A one-dimensional mixture of one Bose gas and three Fermi gases with contact repulsion

Spinless particles fill an infinite line, with ħ = 1, total density 1 and pair potentials λc δ(x − x′). We bound the ground-state energy per particle, E, at λ = 0.02, 0.1, 0.5 and 2.

Species | Density | Mass | c with A | c with B | c with C | c with D
A (boson) | 0.3 | 1 | 4 | 2 | 0 | 0
B (fermion) | 0.1 | 1 | 2 | – | 2 | 1
C (fermion) | 0.4 | 1 | 0 | 2 | – | 5
D (fermion) | 0.2 | 1 | 0 | 1 | 5 | –

Bounds on E and e(γ) are rounded outwards (lower ones down, upper ones up). Gaps come from the printed numbers.

A Lieb–Liniger gas of density n, inverse mass μ and coupling g has the energy density μn³e(γ)/2, with γ = g/(μn). Here e rises from γ at weak coupling to π²/3, and is enclosed from its integral equation, at the unrounded γ. The lowest state of any symmetry is bosonic, so this is a lower bound for any set of species that share μ and g. Split H into such pieces, where the μ's of those that hold a species add to at most its 1/mass, and the g's of those that hold a pair to at most its λc. The pieces' energies add to a lower bound. Like fermions never meet, so their coupling counts as ∞.

λ | Piece | n | μ | g | γ | e(γ) ≥ | Energy
0.02 | BCD | 0.7 | 0.0076 | 0.02 | 3.76 | 1.5335 | 0.00200
0.02 | AB | 0.4 | 0.21 | 0.04 | 0.476 | 0.35127 | 0.00236
0.02 | BC | 0.5 | 0.0036 | 0.02 | 11.1 | 2.3836 | 0.00054
0.02 | CD | 0.6 | 0.022 | 0.08 | 6.06 | 1.9267 | 0.00458
0.02 | A | 0.3 | 0.79 | 0.04 | 0.169 | 0.14118 | 0.00151
0.02 | B | 0.1 | 0.7788 | ∞ | ∞ | 3.2898 | 0.00128
0.02 | C | 0.4 | 0.9668 | ∞ | ∞ | 3.2898 | 0.10178
0.02 | D | 0.2 | 0.9704 | ∞ | ∞ | 3.2898 | 0.01277
So E ≥ 0.1268.
0.1 | BCD | 0.7 | 0.038 | 0.1 | 3.76 | 1.533 | 0.00999
0.1 | AB | 0.4 | 0.5 | 0.2 | 1.00 | 0.6391 | 0.01023
0.1 | BC | 0.5 | 0.018 | 0.1 | 11.1 | 2.383 | 0.00268
0.1 | CD | 0.6 | 0.11 | 0.4 | 6.06 | 1.926 | 0.02288
0.1 | A | 0.3 | 0.5 | 0.2 | 1.33 | 0.7923 | 0.00535
0.1 | B | 0.1 | 0.444 | ∞ | ∞ | 3.289 | 0.00073
0.1 | C | 0.4 | 0.834 | ∞ | ∞ | 3.289 | 0.08778
0.1 | D | 0.2 | 0.852 | ∞ | ∞ | 3.289 | 0.01121
So E ≥ 0.1508.
0.5 | BCD | 0.7 | 0.19 | 0.5 | 3.76 | 1.533 | 0.0500
0.5 | AB | 0.4 | 0.67 | 1 | 3.73 | 1.527 | 0.0327
0.5 | BC | 0.5 | 0.089 | 0.5 | 11.2 | 2.391 | 0.0133
0.5 | CD | 0.6 | 0.55 | 2 | 6.06 | 1.926 | 0.1144
0.5 | A | 0.3 | 0.33 | 1 | 10.1 | 2.317 | 0.0103
0.5 | B | 0.1 | 0.051 | ∞ | ∞ | 3.289 | 0.0001
0.5 | C | 0.4 | 0.171 | ∞ | ∞ | 3.289 | 0.0180
0.5 | D | 0.2 | 0.26 | ∞ | ∞ | 3.289 | 0.0034
So E ≥ 0.242.
2 | BCD | 0.7 | 0.31 | 2 | 9.22 | 2.2521 | 0.1197
2 | AB | 0.4 | 0.688 | 4 | 14.5 | 2.5535 | 0.0562
2 | CD | 0.6 | 0.688 | 8 | 19.4 | 2.7088 | 0.2013
2 | A | 0.3 | 0.312 | 4 | 42.7 | 3.0029 | 0.0126
2 | B | 0.1 | 0.002 | ∞ | ∞ | 3.2898 | 3×10⁻⁶
2 | C | 0.4 | 0.002 | ∞ | ∞ | 3.2898 | 0.0002
2 | D | 0.2 | 0.002 | ∞ | ∞ | 3.2898 | 0.00003
So E ≥ 0.390. Unused coupling: BC 2.

From above, a group of species shares one Lieb–Liniger wavefunction, with μ averaged over its particles and g over its pairs. Groups that overlap are independent, and add the mean field λc n n′ for each two of their species. Separate domains divide the line; n is then the density inside one, and its energy is weighted by its share.

λ | Group | Domain (share) | n | μ | g | γ | e(γ) ≤ | Energy
0.02 | A | 1 (1) | 0.3 | 1 | 0.08 | 0.267 | 0.2129 | 0.00287
0.02 | B | 1 (1) | 0.1 | 1 | ∞ | ∞ | 3.290 | 0.00165
0.02 | C | 1 (1) | 0.4 | 1 | ∞ | ∞ | 3.290 | 0.10528
0.02 | D | 1 (1) | 0.2 | 1 | ∞ | ∞ | 3.290 | 0.01316
Mean field adds 0.01120, so E ≤ 0.1342.
0.1 | A | 1 (1) | 0.3 | 1 | 0.4 | 1.33 | 0.7925 | 0.01070
0.1 | B | 1 (1) | 0.1 | 1 | ∞ | ∞ | 3.290 | 0.00165
0.1 | C | 1 (1) | 0.4 | 1 | ∞ | ∞ | 3.290 | 0.10528
0.1 | D | 1 (1) | 0.2 | 1 | ∞ | ∞ | 3.290 | 0.01316
Mean field adds 0.05600, so E ≤ 0.1868.
0.5 | A | 1 (1) | 0.3 | 1 | 2 | 6.67 | 2.004 | 0.0271
0.5 | B | 1 (1) | 0.1 | 1 | ∞ | ∞ | 3.290 | 0.0016
0.5 | C | 1 (1) | 0.4 | 1 | ∞ | ∞ | 3.290 | 0.1053
0.5 | D | 1 (1) | 0.2 | 1 | ∞ | ∞ | 3.290 | 0.0132
Mean field adds 0.2800, so E ≤ 0.428.
2 | A | 1 (0.65) | 6/13 | 1 | 8 | 17.3 | 2.653 | 0.0848
2 | C | 1 (0.65) | 8/13 | 1 | ∞ | ∞ | 3.290 | 0.2492
2 | B | 2 (0.35) | 2/7 | 1 | ∞ | ∞ | 3.290 | 0.0134
2 | D | 2 (0.35) | 4/7 | 1 | ∞ | ∞ | 3.290 | 0.1074
Mean field adds 0.1143, so E ≤ 0.570.

Method | λ = 0.02 | λ = 0.1 | λ = 0.5 | λ = 2
E ≥, pieces of one species (0.03 s per λ) | 0.1229 | 0.1307 | 0.147 | 0.158
E ≥, pieces of up to two species (0.07 s) | 0.1264 | 0.1492 | 0.234 | 0.358
E ≥, pieces of up to three species (0.09 s) | 0.1268 | 0.1508 | 0.242 | 0.390
E ≥, pieces of up to four species (0.09 s) | 0.1268 | 0.1508 | 0.242 | 0.390
E ≤, all independent | 0.1342 | 0.1868 | 0.428 | 1.279
E ≤, one group | 1.6450 | 1.6450 | 1.645 | 1.645
E ≤, all apart | 0.6941 | 0.8505 | 1.146 | 1.437
E ≤, best grouping | 0.1342 | 0.1868 | 0.428 | 0.570
best gap/upper bound | 5.5% | 19% | 43% | 32%